Raising a lower bound with dressed operators: two C–N π bonds and two lone pairs of aminoacetonitrile with its C3–N4 bond stretched to 1.30 Å

Aminoacetonitrile (C₂H₄N₂, SMILES NCC#N, with its heavy atoms numbered from the left), with its C3–N4 bond stretched from 1.14 to 1.30 Å. Its heavy atoms lie in the xy plane. We keep 8 electrons in 6 localized RHF/6-31G orbitals, and freeze the other 22. Filled in the mean field: 1 = sp(N4), 2 = sp(N1), 3 = π(C3–N4), 4 = πz(C3–N4). Empty: 5 = π*(C3–N4), 6 = πz*(C3–N4).

Let a_p and b_p remove an up and a down electron from orbital p, and E_pq = a_p†a_q + b_p†b_q. Then H = Σ h_pq E_pq + ½ Σ (pq|rs) (E_pq E_rs − δ_qr E_ps) is defined by these rounded integrals, with h_pq = h_qp and (pq|rs) = (qp|rs) = (rs|pq). Any others are set to zero. That can drop small repulsion integrals, apart from their mean field, which we add to h. With that and the rounding, this H is only a model of the active space. Energies are in millihartree.
h11 = −3511, h22 = −2118, h33 = −3054, h44 = −3061, h55 = −2801, h66 = −2769, h12 = 5, h13 = 7, h15 = −7, h23 = 10, h25 = −66, h35 = 357, h46 = 359
(11|11) = 762, (11|22) = 131, (11|33) = 472, (11|44) = 480, (11|55) = 484, (11|66) = 476, (22|22) = 712, (22|33) = 167, (22|44) = 163, (22|55) = 181, (22|66) = 177, (33|33) = 490, (33|44) = 453, (33|55) = 502, (33|66) = 463, (44|44) = 494, (44|55) = 466, (44|66) = 500, (55|55) = 537, (55|66) = 494, (66|66) = 536
(13|13) = 50, (14|14) = 53, (15|15) = 60, (16|16) = 58, (25|25) = 5, (34|34) = 19, (35|35) = 161, (36|36) = 15, (45|45) = 15, (46|46) = 159, (56|56) = 21
(11|23) = −12, (11|25) = 22, (11|35) = −181, (11|46) = −181, (22|13) = −2, (22|15) = 4, (22|25) = −41, (22|35) = 30, (22|46) = 27, (33|23) = −3, (33|25) = 20, (33|35) = −36, (33|46) = −32, (44|23) = −3, (44|25) = 18, (44|35) = −38, (44|46) = −43, (55|23) = −2, (55|25) = 21, (55|35) = −15, (55|46) = −16, (66|25) = 19, (66|35) = −9, (66|46) = −9
(12|13) = −4, (12|15) = 4, (13|15) = −53, (14|16) = −53, (23|35) = 11, (23|46) = 8, (25|35) = −3, (25|46) = −3, (34|36) = −2, (34|45) = −3, (34|56) = 18, (35|46) = 130, (36|45) = 15

E₀ is the lowest energy of this finite-basis H for 8 electrons with total spin 0. ⟨H⟩ is linear in the moments γ_pq = ⟨E_pq⟩ and Γ(pq|rs) = ⟨E_pq E_rs⟩ − δ_qr γ_ps, the spin-free one- and two-electron reduced density matrices (RDMs). As H is real, we can take the state to be real, with γ_pq = γ_qp and Γ(pq|rs) = Γ(rs|pq) = Γ(qp|sr). Minimizing ⟨H⟩ over all values of the moments that meet a chosen set of necessary conditions is a semidefinite program, and gives a lower bound (the variational 2-RDM method, or bootstrap).

Our operators are the excitations E_pq, the triplet excitations M_pq = √6 b_p†a_q, the singlet pairs S_pq = b_q a_p + b_p a_q, the triplet pairs T_pq = √6 a_q a_p, the hole pairs S† and T†, and c_p = √2 a_p and c†. The square roots only clear fractions. Averaging a state over all directions of its spin leaves γ and Γ unchanged, so we always do so, for trial states too. Then γ and Γ determine the averages of our operators' products, through ⟨a_p†a_q⟩ = γ_pq/2, ⟨a_p†b_r†b_s a_q⟩ = [2Γ(pq|rs) + Γ(ps|rq)]/6 and ⟨a_p†a_r†a_s a_q⟩ = [Γ(pq|rs) − Γ(ps|rq)]/6, and the same with a and b exchanged.

The N-representability conditions that we impose are:
- Sum rules, two for the number of electrons and one for the total spin: Σ γ_pp = 8, Σ_r Γ(pq|rr) = 7γ_pq and Σ_r Γ(pr|rq) = −2γ_pq.
- The square O†O has ⟨O†O⟩ ≥ 0 for every real combination O of the operators in a chosen basis, so that their moment matrix ⟨A†B⟩ is positive semidefinite. It has a block for each type of operator, and the constant 1 counts as type E. Complete blocks give the P (S, T), Q (S†, T†) and G (E, M) conditions.

For a cubic operator O, the three-body terms cancel in the anticommutator {O†, O} = O†O + OO†, which we take as its square. So ⟨{O†, O}⟩ ≥ 0 is one more condition on the same moments (Erdahl). Cubic operators in the basis get blocks of their own, with entries ⟨{A†, B}⟩. The blocks Ec and Ma hold the products E_pq c_r (spin 1/2) and M_pq a_r (spin 3/2), and if complete they give the T2 condition. Sc and Ta hold S_pq c_r (spin 1/2) and T_pq a_r (spin 3/2), and give T1. Not all are independent, as S_pq c_r + S_qr c_p + S_rp c_q = 0.

This H is small enough to diagonalize, so we do that first. To make a trial state, we take the main kets of the exact lowest state, and optimize and round their amplitudes. This trial state, which we don't normalize, gives an upper bound. In its kets, pq creates the singlet pair a_p†b_q† + a_q†b_p†, and pp creates a_p†b_p†.
ψ = 500|11 22 33 44⟩ − 82|11 22 44 55⟩ − 80|11 22 33 66⟩ − 32|11 22 35 46⟩ + 31|11 22 55 66⟩ + 20|11 22 34 56⟩ − 20|22 33 44 55⟩ − 19|22 33 44 66⟩ − 10|11 22 33 55⟩ − 9|11 22 44 66⟩ + 8|11 22 33 46⟩ + 5|22 35 44 66⟩ + 4|22 33 46 55⟩ + 3|11 22 35 44⟩ + 2|11 22 35 66⟩ − 2|11 23 44 55⟩ + 2|22 33 55 66⟩ + |11 25 33 46⟩
Its energy is U ≈ −13910.349, and its correlation energy, counted from its first ket, is 100. The orbitals hold 1.99, 2.00, 1.91, 1.91, 0.09 and 0.09 electrons, each rounded separately. By the gap we mean U minus the lower bound, and by a gain or loss a rise or fall of the lower bound. We also use E₀ to judge our progress and decide when to stop.

We start with every linear and quadratic operator in the basis. The bound is then −13914.83.

The solver's cost grows with the size of the moment matrix, so here we add dressed operators: fixed combinations of up to 4 terms, each of which takes only one row. To find candidates, we take the matrix that each cubic block would have if it were complete, as 1 − θ times its value at the minimizer plus θ times its value in ψ. We search it for small submatrices with a negative eigenvalue, and round the lowest eigenvectors of the most promising. There are three ways to use each: imposing only its own square, adding it to the basis as one operator, so that it can mix with the others in its block, and adding each of its terms separately. Each way includes the one before. At each step we try each candidate as one operator, and keep the one that gains most. Afterwards we compare the three ways for the winner and a random sample of the others. Choices are made before rounding, and ties or very near ties are broken arbitrarily. Gains, losses and computed bounds follow from the rounded gaps, so a very small gain or loss shows as zero. Moments, matrix entries, weights and other diagnostics are each rounded from unrounded values, so they can disagree in the last digits, or show as zero when small. Numbers are computed in floating point unless they are called proved. Proved bounds are rounded outwards, and the windows between them come from the printed numbers, as do percentages. By the minimizer we mean the optimal moments, taken near their analytic centre if they aren't unique.

The dual solution is a certificate: it writes ⟨H⟩ as the bound plus nonnegative terms, such as weighted squares. A term's slack is its value in ψ, so the slacks add up to the gap and show where the bound, or ψ, falls short. In a tight certificate, an operator's square can therefore have a large weight only if the operator nearly annihilates ψ. A certificate's split into squares isn't unique, so squares that we quote in different places can come from different splits. If a square averages to −v at the minimizer, forcing it up to zero should raise the bound by about kv²/2, where k is its stiffness. A new operator often gains more than that, since it allows other squares too. One extra solve gives the stiffness of every square: 1/k = gᵀ(∇²Φ)⁻¹g, where g is the gradient of that average with respect to the independent moments, and Φ = −μ Σ log det is the interior-point solver's barrier, summed over the blocks and scalar inequalities, at the central path's point with μ = gap/200.

Step 1. The gap is 4.48. We try 11 candidates, and show 6.
The minimizer has Γ(44|55) = 0.155 (0.135 in ψ) and γ44 = 1.906 (1.915 in ψ). For A = M43a5 and B = M55a6,
⟨{A†, A}⟩ = 3γ44 − 2Γ(33|44) + Γ(33|55) − Γ(34|43) − Γ(35|53) − 2Γ(44|55) − Γ(45|54) = −0.005
⟨{A†, B}⟩ = Γ(34|56) + 2Γ(36|54) = −0.022, ⟨{B†, B}⟩ = 3γ55 − 3Γ(55|55) − Γ(55|66) − 2Γ(56|65) = 0.04
So O = A + 0.4B has ⟨{O†, O}⟩ = −0.016, against 0.0014 in ψ.
θ | O | ⟨{O†, O}⟩ | in ψ | k | kv²/2 | gain from its square | as one operator | as separate terms
0 | E45c3 + 0.2 E65c5 | −0.010 | 0.0037 | 1500 | 0.08 | 0.05 | 0.05 | 0.05
0 | M43a5 + M55a6 − 0.7 M34a5 − 0.6 M33a6 | −0.073 | 0.0040 | 130 | 0.35 | 0.37 | 0.37 | 0.42
0 | M43a5 + 0.4 M55a6 | −0.016 | 0.0014 | 700 | 0.09 | 0.07 | 0.07 | 0.07
0 | M65a6 − 0.9 M34a6 + 0.3 M43a6 | −0.037 | 0.0028 | 430 | 0.29 | 0.23 | 0.23 | 0.27
0 | S46c5 − S55c3 − 0.4 S66c3 − 0.06 S11c3 | −0.050 | 0.0057 | 230 | 0.29 | 0.28 | 0.28 | 0.32
0 | S66c4 + 0.9 S36c5 + 0.04 S11c4 | −0.027 | 0.0040 | 520 | 0.19 | 0.17 | 0.17 | 0.20
We keep M43a5 + M55a6 − 0.7 M34a5 − 0.6 M33a6. Since M43a5 puts an electron into the nearly full πz(C3–N4), and its adjoint puts an electron into the nearly full π(C3–N4), both nearly annihilate ψ, and its square averages to only 0.0044 there.

Step 2. The gap is 4.11. We try 10 candidates, and show 4.
Terms with most slack, taking at most one from each block: the square of E46 + 0.83 E35 − 0.63 E11 + 2.2 + … with weight 203 has 1.9.
The minimizer has Γ(45|54) = −0.096 (−0.082 in ψ; coefficient 15 in ⟨H⟩) and Γ(34|43) = −1.803 (−1.827 in ψ; coefficient 19 in ⟨H⟩). For A = M53a5 and B = M43a4,
⟨{A†, A}⟩ = 3γ55 − Γ(33|55) − 2Γ(35|53) − 3Γ(55|55) = 0.017
⟨{A†, B}⟩ = −Γ(44|55) − 2Γ(45|54) = 0.040, ⟨{B†, B}⟩ = 3γ44 − Γ(33|44) − 2Γ(34|43) − 3Γ(44|44) = 0.046
So O = A − 0.7B has ⟨{O†, O}⟩ = −0.016, against 0.0012 in ψ.
θ | O | ⟨{O†, O}⟩ | in ψ | k | kv²/2 | gain from its square | as one operator | as separate terms
0 | E36c4 + 0.5 E54c6 + 0.2 E56c6 | −0.0085 | 0.0053 | 2000 | 0.07 | 0.09 | 0.09 | 0.10
0 | E36c4 + 0.1 E56c6 | −0.0053 | 0.0039 | 3300 | 0.05 | 0.07 | 0.07 | 0.07
0 | M43a4 − 0.8 M53a5 − 0.2 M64a5 | −0.021 | 0.0020 | 340 | 0.07 | 0.13 | 0.13 | 0.17
0 | M53a5 − 0.7 M43a4 | −0.016 | 0.0012 | 390 | 0.05 | 0.07 | 0.07 | 0.07
We keep M43a4 − 0.8 M53a5 − 0.2 M64a5.

Step 3. The gap is 3.98. We try 14 candidates, and show 5.
The minimizer has γ55 = 0.098 (0.091 in ψ). For A = S55c3, B = S46c3, C = S44c5 and D = S11c3,
⟨{A†, A}⟩ = 8 − 4γ33 − 8γ55 + 4Γ(33|55) + 4Γ(55|55) = 0.008
⟨{A†, B}⟩ = 4Γ(45|65) = 0.007, ⟨{B†, B}⟩ = 4 − 2γ33 − 2γ44 − 2γ66 + Γ(33|44) + Γ(33|66) + 2Γ(44|66) + 2Γ(46|64) = 0.130
⟨{A†, C}⟩ = −4Γ(34|54) = −0.003, ⟨{B†, C}⟩ = 2Γ(35|64) = 0.235, ⟨{C†, C}⟩ = 8 − 8γ44 − 4γ55 + 4Γ(44|44) + 4Γ(44|55) = 0.43
⟨{A†, D}⟩ = 4Γ(15|15) = −0.33, ⟨{B†, D}⟩ = 4Γ(14|16) = 0.02, ⟨{C†, D}⟩ = 0, ⟨{D†, D}⟩ = 8 − 8γ11 − 4γ33 + 4Γ(11|11) + 4Γ(11|33) = 7.61
So O = A − 0.6B + 0.3C + 0.04D has ⟨{O†, O}⟩ = −0.016, against 0.010 in ψ.
θ | O | ⟨{O†, O}⟩ | in ψ | k | kv²/2 | gain from its square | as one operator | as separate terms
0 | E36c4 + 0.2 E56c6 | −0.0035 | 0.0041 | 3600 | 0.02 | 0.03 | 0.03 | 0.03
0 | M54a6 − 0.7 M43a4 + 0.4 M64a5 | −0.017 | 0.0033 | 460 | 0.07 | 0.06 | 0.07 | 0.08
0 | M33a4 + 0.5 M64a6 + 0.3 M53a6 | −0.015 | 0.0017 | 1300 | 0.15 | 0.17 | 0.17 | 0.21
0 | M33a4 + 0.4 M43a5 + 0.4 M53a6 | −0.013 | 0.0027 | 990 | 0.08 | 0.11 | 0.11 | 0.19
0 | S55c3 − 0.6 S46c3 + 0.3 S44c5 + 0.04 S11c3 | −0.016 | 0.010 | 300 | 0.04 | 0.03 | 0.03 | 0.04
We keep M33a4 + 0.5 M64a6 + 0.3 M53a6.

Step 4. The gap is 3.81. We try 10 candidates, and show 5.
Slack in each block or other part of the certificate, leaving out any that rounds to zero: E 2.00, M 0.22, S 0.26, S† 1.02, T† 0.20, Ma 0.11.
The minimizer has γ66 = 0.096 (0.088 in ψ). For A = S66c4, B = S56c3 and C = S11c4,
⟨{A†, A}⟩ = 8 − 4γ44 − 8γ66 + 4Γ(44|66) + 4Γ(66|66) = 0.005
⟨{A†, B}⟩ = 2Γ(34|56) = −0.017, ⟨{B†, B}⟩ = 4 − 2γ33 − 2γ55 − 2γ66 + Γ(33|55) + Γ(33|66) + 2Γ(55|66) + 2Γ(56|65) = 0.10
⟨{A†, C}⟩ = 4Γ(16|16) = −0.34, ⟨{B†, C}⟩ = 0, ⟨{C†, C}⟩ = 8 − 8γ11 − 4γ44 + 4Γ(11|11) + 4Γ(11|44) = 7.61
So O = A + 0.2B + 0.04C has ⟨{O†, O}⟩ = −0.013, against 0.0025 in ψ.
θ | O | ⟨{O†, O}⟩ | in ψ | k | kv²/2 | gain from its square | as one operator | as separate terms
0.7 | M43a4 − 0.7 M54a6 − 0.5 M64a5 + 0.02 M63a4 | −0.012 | 0.0007 | 600 | 0.04 | 0.06 | 0.07 | 0.10
0 | S66c4 + 0.2 S56c3 + 0.04 S11c4 | −0.013 | 0.0025 | 1200 | 0.10 | 0.06 | 0.06 | 0.07
0 | S66c4 + 0.04 S11c4 | −0.0094 | 0.0073 | 1100 | 0.05 | 0.04 | 0.04 | 0.04
0.7 | S66c4 + 0.2 S45c3 − 0.1 S55c4 + 0.03 S11c4 | −0.012 | 0.0018 | 900 | 0.06 | 0.05 | 0.05 | 0.05
0 | S66c4 − 0.4 S35c4 + 0.2 S33c6 + 0.04 S11c4 | −0.016 | 0.0056 | 490 | 0.06 | 0.06 | 0.06 | 0.06
We keep M43a4 − 0.7 M54a6 − 0.5 M64a5 + 0.02 M63a4. Since M54a6 takes an electron from the nearly empty πz*(C3–N4), and its adjoint puts an electron into the nearly full πz(C3–N4), both nearly annihilate ψ, and its square averages to only 0.012 there.

Step 5. The gap is 3.74. We try 12 candidates, and show 6.
The minimizer has Γ(33|66) = 0.149 (0.131 in ψ) and Γ(35|44) = 0.001 (0.012 in ψ; coefficient −76 in ⟨H⟩). For A = M34a6 and B = M54a6,
⟨{A†, A}⟩ = 3γ33 − 2Γ(33|44) − 2Γ(33|66) − Γ(34|43) − Γ(36|63) + Γ(44|66) − Γ(46|64) = −0.0004
⟨{A†, B}⟩ = 3γ35 − Γ(34|45) − 2Γ(35|44) − 2Γ(35|66) − Γ(36|65) = 0.0052, ⟨{B†, B}⟩ = 3γ55 − 2Γ(44|55) + Γ(44|66) − Γ(45|54) − Γ(46|64) − 2Γ(55|66) − Γ(56|65) = 0.003
So O = A − 0.7B has ⟨{O†, O}⟩ = −0.0062, against 0.0077 in ψ.
θ | O | ⟨{O†, O}⟩ | in ψ | k | kv²/2 | gain from its square | as one operator | as separate terms
0 | E36c4 + 0.3 E54c6 − 0.2 E34c6 + 0.02 E63c4 | −0.0056 | 0.0026 | 2000 | 0.03 | 0.03 | 0.03 | 0.03
0 | E36c4 − 0.2 E34c6 | −0.0033 | 0.0042 | 2100 | 0.01 | 0.01 | 0.01 | 0.01
0 | M34a6 − 0.7 M54a6 | −0.0062 | 0.0077 | 1100 | 0.02 | 0.02 | 0.02 | 0.03
0.7 | M34a6 − 0.4 M54a6 − 0.3 M65a6 + 0.1 M63a6 | −0.0089 | 0.00031 | 1800 | 0.07 | 0.07 | 0.09 | 0.12
0 | M34a6 − 0.7 M54a6 − 0.2 M65a6 + 0.1 M63a6 | −0.012 | 0.0022 | 1100 | 0.08 | 0.06 | 0.09 | 0.12
0 | S66c4 + 0.04 S11c4 | −0.0049 | 0.0073 | 1100 | 0.01 | 0.00 | 0.00 | 0.01
We keep M34a6 − 0.7 M54a6 − 0.2 M65a6 + 0.1 M63a6.

Step 6. The gap is 3.65. We try 8 candidates, and show 6.
The minimizer has Γ(46|64) = 0.024 (0.018 in ψ; coefficient 159 in ⟨H⟩) and Γ(66|66) = 0.0601 (0.0575 in ψ). For A = M64a6 and B = M54a5,
⟨{A†, A}⟩ = 3γ66 − Γ(44|66) − 2Γ(46|64) − 3Γ(66|66) = 0.0133
⟨{A†, B}⟩ = −Γ(55|66) − 2Γ(56|65) = −0.0473, ⟨{B†, B}⟩ = 3γ55 − Γ(44|55) − 2Γ(45|54) − 3Γ(55|55) = 0.141
So O = A + 0.3B has ⟨{O†, O}⟩ = −0.0024, against 0.00093 in ψ.
θ | O | ⟨{O†, O}⟩ | in ψ | k | kv²/2 | gain from its square | as one operator | as separate terms
0 | M53a5 − 0.8 M33a5 − 0.5 M65a6 − 0.2 M64a5 | −0.010 | 0.0026 | 450 | 0.02 | 0.02 | 0.06 | 0.11
0.7 | M53a5 − 0.9 M33a5 − 0.6 M43a4 − 0.5 M65a6 | −0.012 | 0.0011 | 400 | 0.03 | 0.03 | 0.05 | 0.11
0 | M64a6 + 0.3 M54a5 | −0.0024 | 0.00093 | 7700 | 0.02 | 0.03 | 0.03 | 0.04
0 | M64a6 + 0.5 M33a4 | −0.0038 | 0.00093 | 3800 | 0.03 | 0.04 | 0.05 | 0.05
0 | M11a5 + 0.8 M11a3 | −0.0028 | 0 | 6300 | 0.02 | 0.03 | 0.04 | 0.05
0 | S55c3 + S56c4 + 0.4 S66c3 + 0.06 S11c3 | −0.0077 | 0.0057 | 950 | 0.03 | 0.02 | 0.02 | 0.03
We keep M53a5 − 0.8 M33a5 − 0.5 M65a6 − 0.2 M64a5.

Step 7. The gap is 3.59. We try 7 candidates, and show 6.
The minimizer has γ66 = 0.095 (0.088 in ψ) and γ55 = 0.096 (0.091 in ψ). For A = S56c3, B = S66c4, C = S55c4 and D = S11c4,
⟨{A†, A}⟩ = 4 − 2γ33 − 2γ55 − 2γ66 + Γ(33|55) + Γ(33|66) + 2Γ(55|66) + 2Γ(56|65) = 0.0809
⟨{A†, B}⟩ = 2Γ(34|56) = −0.0239, ⟨{B†, B}⟩ = 8 − 4γ44 − 8γ66 + 4Γ(44|66) + 4Γ(66|66) = 0.0239
⟨{A†, C}⟩ = 2Γ(34|65) = −0.1836, ⟨{B†, C}⟩ = 4Γ(56|56) = 0.0574, ⟨{C†, C}⟩ = 8 − 4γ44 − 8γ55 + 4Γ(44|55) + 4Γ(55|55) = 0.425
⟨{A†, D}⟩ = 0, ⟨{B†, D}⟩ = 4Γ(16|16) = −0.333, ⟨{C†, D}⟩ = 4Γ(15|15) = −0.33, ⟨{D†, D}⟩ = 8 − 8γ11 − 4γ44 + 4Γ(11|11) + 4Γ(11|44) = 7.61
So O = A + 0.6B + 0.4C + 0.04D has ⟨{O†, O}⟩ = −0.0049, against 0.0023 in ψ.
θ | O | ⟨{O†, O}⟩ | in ψ | k | kv²/2 | gain from its square | as one operator | as separate terms
0 | M65a6 + 0.5 M43a6 + 0.4 M54a6 − 0.03 M45a6 | −0.0060 | 0.0044 | 1100 | 0.02 | 0.02 | 0.03 | 0.14
0 | M65a6 + 0.5 M43a6 − 0.02 M45a6 | −0.0034 | 0.0038 | 2500 | 0.01 | 0.01 | 0.03 | 0.13
0.7 | M65a6 + 0.4 M43a6 + 0.2 M54a6 − 0.02 M45a6 | −0.0044 | 0.00022 | 2300 | 0.02 | 0.02 | 0.06 | 0.14
0 | M64a6 + 0.7 M33a6 + 0.5 M34a5 − 0.2 M53a6 | −0.0058 | 0.0025 | 1600 | 0.03 | 0.03 | 0.04 | 0.07
0 | S56c4 + 0.6 S55c3 + 0.4 S66c3 + 0.04 S11c3 | −0.0045 | 0.0023 | 2100 | 0.02 | 0.02 | 0.02 | 0.03
0 | S56c3 + 0.6 S66c4 + 0.4 S55c4 + 0.04 S11c4 | −0.0049 | 0.0023 | 2100 | 0.03 | 0.02 | 0.02 | 0.03
We keep M65a6 + 0.4 M43a6 + 0.2 M54a6 − 0.02 M45a6.

Step 8. The gap is 3.53. We try 8 candidates, and show 6.
The minimizer has γ55 = 0.097 (0.091 in ψ). For A = S55c3, B = S46c5 and C = S11c3,
⟨{A†, A}⟩ = 8 − 4γ33 − 8γ55 + 4Γ(33|55) + 4Γ(55|55) = 0.0168
⟨{A†, B}⟩ = −2Γ(34|56) − 2Γ(36|54) = 0.028, ⟨{B†, B}⟩ = 4 − 2γ44 − 2γ55 − 2γ66 + Γ(44|55) + 2Γ(44|66) + 2Γ(46|64) + Γ(55|66) = 0.13
⟨{A†, C}⟩ = 4Γ(15|15) = −0.327, ⟨{B†, C}⟩ = 0, ⟨{C†, C}⟩ = 8 − 8γ11 − 4γ33 + 4Γ(11|11) + 4Γ(11|33) = 7.61
So O = A − 0.2B + 0.04C has ⟨{O†, O}⟩ = −0.0032, against 0.0019 in ψ.
θ | O | ⟨{O†, O}⟩ | in ψ | k | kv²/2 | gain from its square | as one operator | as separate terms
0 | M13a4 + 0.2 M31a4 − 0.2 M41a3 + 0.08 M15a6 | −0.0022 | 0.021 | 2200 | 0.01 | 0.01 | 0.01 | 0.01
0 | M11a4 + 0.6 M11a6 | −0.0015 | 0 | 11000 | 0.01 | 0.02 | 0.03 | 0.05
0.7 | M44a6 − 0.9 M64a6 − 0.5 M33a4 − 0.23 M34a5 | −0.0047 | 0.00073 | 1100 | 0.01 | 0.02 | 0.02 | 0.03
0 | S55c3 − 0.2 S46c5 + 0.04 S11c3 | −0.0032 | 0.0019 | 1200 | 0.01 | 0.01 | 0.01 | 0.01
0.7 | S55c3 + 0.26 S56c4 + 0.04 S11c3 + 0.03 S11c5 | −0.0036 | 0.0013 | 1300 | 0.01 | 0.01 | 0.01 | 0.01
0 | S66c4 − 0.9 S35c6 + 0.4 S55c4 + 0.06 S11c4 | −0.0036 | 0.0058 | 2200 | 0.01 | 0.03 | 0.03 | 0.04
We keep M11a4 + 0.6 M11a6.

Step 9. The gap is 3.50. We try 8 candidates, and show 6.
The minimizer has Γ(33|66) = 0.145 (0.131 in ψ) and Γ(35|46) = −0.37 (−0.33 in ψ; coefficient 260 in ⟨H⟩). For A = M31a6, B = M13a6, C = M14a5 and D = M51a4,
⟨{A†, A}⟩ = 3γ33 − 2Γ(11|33) + Γ(11|66) − Γ(13|31) − Γ(16|61) − 2Γ(33|66) − Γ(36|63) = 0.0860
⟨{A†, B}⟩ = −3Γ(13|13) = −0.0476, ⟨{B†, B}⟩ = 3γ11 − 2Γ(11|33) − 2Γ(11|66) − Γ(13|31) − Γ(16|61) + Γ(33|66) − Γ(36|63) = 0.243
⟨{A†, C}⟩ = 0, ⟨{B†, C}⟩ = Γ(34|65) − Γ(35|64) = −0.208, ⟨{C†, C}⟩ = 3γ11 − 2Γ(11|44) − 2Γ(11|55) − Γ(14|41) − Γ(15|51) + Γ(44|55) − Γ(45|54) = 0.228
⟨{A†, D}⟩ = −2Γ(35|46) − Γ(36|45) = 0.655, ⟨{B†, D}⟩ = 0, ⟨{C†, D}⟩ = 3Γ(15|15) = −0.242, ⟨{D†, D}⟩ = 3γ55 + Γ(11|44) − 2Γ(11|55) − Γ(14|41) − Γ(15|51) − 2Γ(44|55) − Γ(45|54) = 5.51
So O = A + 0.4B + 0.2C − 0.11D has ⟨{O†, O}⟩ = −0.0041, against 0.016 in ψ.
θ | O | ⟨{O†, O}⟩ | in ψ | k | kv²/2 | gain from its square | as one operator | as separate terms
0.7 | M11a6 − 0.5 M44a6 + 0.3 M11a4 + 0.1 M34a5 | −0.0019 | 0.00017 | 5300 | 0.01 | 0.02 | 0.04 | 0.04
0 | M31a6 + 0.4 M13a6 + 0.2 M14a5 − 0.11 M51a4 | −0.0041 | 0.016 | 2000 | 0.02 | 0.02 | 0.02 | 0.03
0 | M55a6 + 0.5 M54a5 − 0.4 M34a5 + 0.35 M53a6 | −0.0025 | 0.00049 | 1400 | <0.01 | 0.01 | 0.03 | 0.05
0 | M43a4 + 0.9 M44a5 + 0.7 M43a6 − 0.4 M64a5 | −0.0029 | 0.0040 | 900 | <0.01 | 0.01 | 0.03 | 0.12
0 | S55c3 + 0.8 S56c4 + 0.2 S66c3 + 0.05 S11c3 | −0.0025 | 0.0033 | 2200 | 0.01 | 0.01 | 0.01 | 0.02
0 | S55c3 + 0.3 S56c4 + 0.04 S11c3 | −0.0010 | 0.0018 | 1500 | <0.01 | 0.01 | 0.01 | 0.01
We keep M11a6 − 0.5 M44a6 + 0.3 M11a4 + 0.1 M34a5.

Step 10. The gap is 3.46. We try 8 candidates, and show 5.
The minimizer has γ66 = 0.094 (0.088 in ψ). For A = S66c4, B = S56c3 and C = S11c4,
⟨{A†, A}⟩ = 8 − 4γ44 − 8γ66 + 4Γ(44|66) + 4Γ(66|66) = 0.0193
⟨{A†, B}⟩ = 2Γ(34|56) = −0.0239, ⟨{B†, B}⟩ = 4 − 2γ33 − 2γ55 − 2γ66 + Γ(33|55) + Γ(33|66) + 2Γ(55|66) + 2Γ(56|65) = 0.083
⟨{A†, C}⟩ = 4Γ(16|16) = −0.321, ⟨{B†, C}⟩ = 0, ⟨{C†, C}⟩ = 8 − 8γ11 − 4γ44 + 4Γ(11|11) + 4Γ(11|44) = 7.61
So O = A + 0.3B + 0.04C has ⟨{O†, O}⟩ = −0.0011, against 0.0024 in ψ.
θ | O | ⟨{O†, O}⟩ | in ψ | k | kv²/2 | gain from its square | as one operator | as separate terms
0.7 | M34a5 − M55a6 + 0.9 M33a6 + 0.5 M63a5 | −0.0071 | 0.00057 | 290 | 0.01 | 0.01 | 0.02 | 0.06
0 | M33a6 + 0.7 M34a5 + 0.34 M63a5 | −0.0016 | 0.0012 | 2500 | <0.01 | 0.00 | 0.02 | 0.03
0 | S66c4 − 0.9 S35c6 + 0.4 S55c4 + 0.06 S11c4 | −0.0034 | 0.0058 | 2400 | 0.01 | 0.04 | 0.04 | 0.05
0 | S66c4 + 0.3 S45c3 + 0.3 S56c3 + 0.04 S11c4 | −0.0022 | 0.0019 | 1400 | <0.01 | 0.00 | 0.00 | 0.00
0 | S66c4 + 0.3 S56c3 + 0.04 S11c4 | −0.0011 | 0.0024 | 2200 | <0.01 | 0.00 | 0.00 | 0.00
We keep S66c4 − 0.9 S35c6 + 0.4 S55c4 + 0.06 S11c4. To see why S66c4 and S11c4 go together, note that S66c4|22 33 44 66⟩ = S11c4|11 22 33 44⟩. These kets have amplitudes −19 and 500 in ψ, so they cancel in S66c4 + 0.038 S11c4. Its square averages to 0.0072 in ψ, against 0.017 for S66c4 alone.

Step 11. The gap is 3.42. We try 8 candidates, and show 5.
The minimizer has Γ(35|64) = 0.116 (0.100 in ψ; coefficient 260 in ⟨H⟩). For A = M55a6, B = M34a5 and C = M63a5,
⟨{A†, A}⟩ = 3γ55 − 3Γ(55|55) − Γ(55|66) − 2Γ(56|65) = 0.0617
⟨{A†, B}⟩ = Γ(34|65) + 2Γ(35|64) = 0.1400, ⟨{B†, B}⟩ = 3γ33 − 2Γ(33|44) − 2Γ(33|55) − Γ(34|43) − Γ(35|53) + Γ(44|55) − Γ(45|54) = 0.312
⟨{A†, C}⟩ = 3Γ(36|56) = 0.0023, ⟨{B†, C}⟩ = −3Γ(34|36) = −0.002, ⟨{C†, C}⟩ = 3γ66 + Γ(33|55) − 2Γ(33|66) − Γ(35|53) − Γ(36|63) − 2Γ(55|66) − Γ(56|65) = 0.013
So O = A − 0.45B − 0.2C has ⟨{O†, O}⟩ = −0.0019, against 0.0010 in ψ.
θ | O | ⟨{O†, O}⟩ | in ψ | k | kv²/2 | gain from its square | as one operator | as separate terms
0 | M55a6 − 0.9 M34a5 − 0.64 M33a6 − 0.3 M63a5 | −0.0042 | 0.0028 | 570 | 0.01 | 0.00 | 0.01 | 0.05
0 | M55a6 − 0.45 M34a5 − 0.2 M63a5 | −0.0019 | 0.0010 | 2500 | <0.01 | 0.00 | 0.01 | 0.04
0 | M33a4 + 0.6 M63a5 − 0.5 M43a5 + 0.5 M53a6 | −0.0033 | 0.0010 | 2200 | 0.01 | 0.02 | 0.02 | 0.05
0 | M44a5 + 0.9 M43a4 + 0.7 M43a6 − 0.34 M64a5 | −0.0039 | 0.0018 | 1300 | 0.01 | 0.01 | 0.04 | 0.08
0 | M33a4 + 0.5 M53a6 + 0.5 M63a5 | −0.0013 | 0.0011 | 4500 | <0.01 | 0.00 | 0.01 | 0.04
We keep M44a5 + 0.9 M43a4 + 0.7 M43a6 − 0.34 M64a5.

Step 12. The gap is 3.38. We try 8 candidates, and show 6.
The minimizer has Γ(44|55) = 0.152 (0.135 in ψ) and Γ(34|43) = −1.813 (−1.827 in ψ; coefficient 19 in ⟨H⟩). For A = M43a5, B = M44a6 and C = M63a5,
⟨{A†, A}⟩ = 3γ44 − 2Γ(33|44) + Γ(33|55) − Γ(34|43) − Γ(35|53) − 2Γ(44|55) − Γ(45|54) = 0.0052
⟨{A†, B}⟩ = Γ(34|56) − Γ(36|54) = −0.0095, ⟨{B†, B}⟩ = 3γ44 − 3Γ(44|44) − Γ(44|66) − 2Γ(46|64) = 0.0159
⟨{A†, C}⟩ = 3γ46 − 2Γ(33|46) − Γ(34|63) − Γ(45|56) − 2Γ(46|55) = 0.0034, ⟨{B†, C}⟩ = 0, ⟨{C†, C}⟩ = 3γ66 + Γ(33|55) − 2Γ(33|66) − Γ(35|53) − Γ(36|63) − 2Γ(55|66) − Γ(56|65) = 0.013
So O = A + 0.6B − 0.2C has ⟨{O†, O}⟩ = −0.0013, against 0.00064 in ψ.
θ | O | ⟨{O†, O}⟩ | in ψ | k | kv²/2 | gain from its square | as one operator | as separate terms
0 | M13a5 − 0.9 M41a6 + 0.4 M31a5 + 0.14 M61a4 | −0.0032 | 0.012 | 1500 | 0.01 | 0.01 | 0.01 | 0.02
0 | M31a6 + 0.4 M13a6 + 0.26 M14a5 − 0.1 M51a4 | −0.0018 | 0.015 | 2300 | <0.01 | 0.01 | 0.01 | 0.01
0.7 | M43a5 + 0.5 M44a6 − 0.2 M63a5 − 0.1 M64a6 | −0.0015 | 0.00022 | 5000 | 0.01 | 0.01 | 0.03 | 0.05
0 | M43a5 + 0.6 M44a6 − 0.2 M63a5 | −0.0013 | 0.00064 | 5000 | <0.01 | 0.01 | 0.02 | 0.03
0 | M64a6 + 0.5 M33a4 − 0.2 M43a5 + 0.2 M63a5 | −0.0014 | 0.00077 | 4100 | <0.01 | 0.00 | 0.02 | 0.04
0 | S55c3 + 0.7 S56c4 + 0.2 S66c3 + 0.05 S11c3 | −0.0025 | 0.0026 | 2200 | 0.01 | 0.01 | 0.01 | 0.02
We keep M43a5 + 0.5 M44a6 − 0.2 M63a5 − 0.1 M64a6.

With 12 dressed operators, the bound is −13913.70 and the gap is 3.35. We stop here, because our limited search finds no candidate that gains much, though a wider one might. The operators' squares alone would leave a gap of 3.55, and their separate terms (27 operators) would leave 3.27.
For comparison, a greedy search with up to 12 plain operators, which also adds many operators at once and prunes them, picks these, with the gap after each: M33a6, M34a5, M43a5, M44a6, M53a6, M54a5, M63a5 and M64a6 → 3.45. It takes two more steps, to a gap of 3.39 with 10 operators added in all, but we undo them because they gain less per operator than this search's threshold for a last step, about 1.5% of the gap. For the dressed operators the threshold was 0.5%, so the comparison isn't on equal terms.

Completing every cubic block would leave a gap of 1.391.

The sum-of-squares certificate for the conditions that we chose, rounded to rational numbers and verified in exact arithmetic, proves E₀ ≥ −13913.71. These are some of its main squares:
weight | operator | slack
260 | S11† − 0.1 S46† − 0.1 S35† + 0.05 S55† + … | 0.09
170 | E35 + 0.97 E46 − 0.76 E11 + 2.84 + … | 1.72
114 | S34† + 0.15 S56† − 0.04 S45† + … | 0.35
89 | M55 + M44 + M33 + M66 + … | 0.01
59 | S44† + 0.17 S66† − 0.07 S46† + 0.05 S33† + … | 0.28
57 | S33† + 0.18 S55† − 0.1 S25† − 0.08 S35† + … | 0.30
Note that S11†|22 33 44 55⟩ = S55†|11 22 33 44⟩. These kets have amplitudes −20 and 500 in ψ, so they cancel in S11† + 0.04 S55†. Its square averages to 0.0066 in ψ, against 0.012 for S11† alone.

With the trial state, we have proved −13913.71 ≤ E₀ ≤ −13910.34, a window of 3.37, or 3.4% of ψ's correlation energy. Our earlier diagonalization gave E₀ ≈ −13910.44, so the lower bound is off by 3.27 and the upper by 0.10.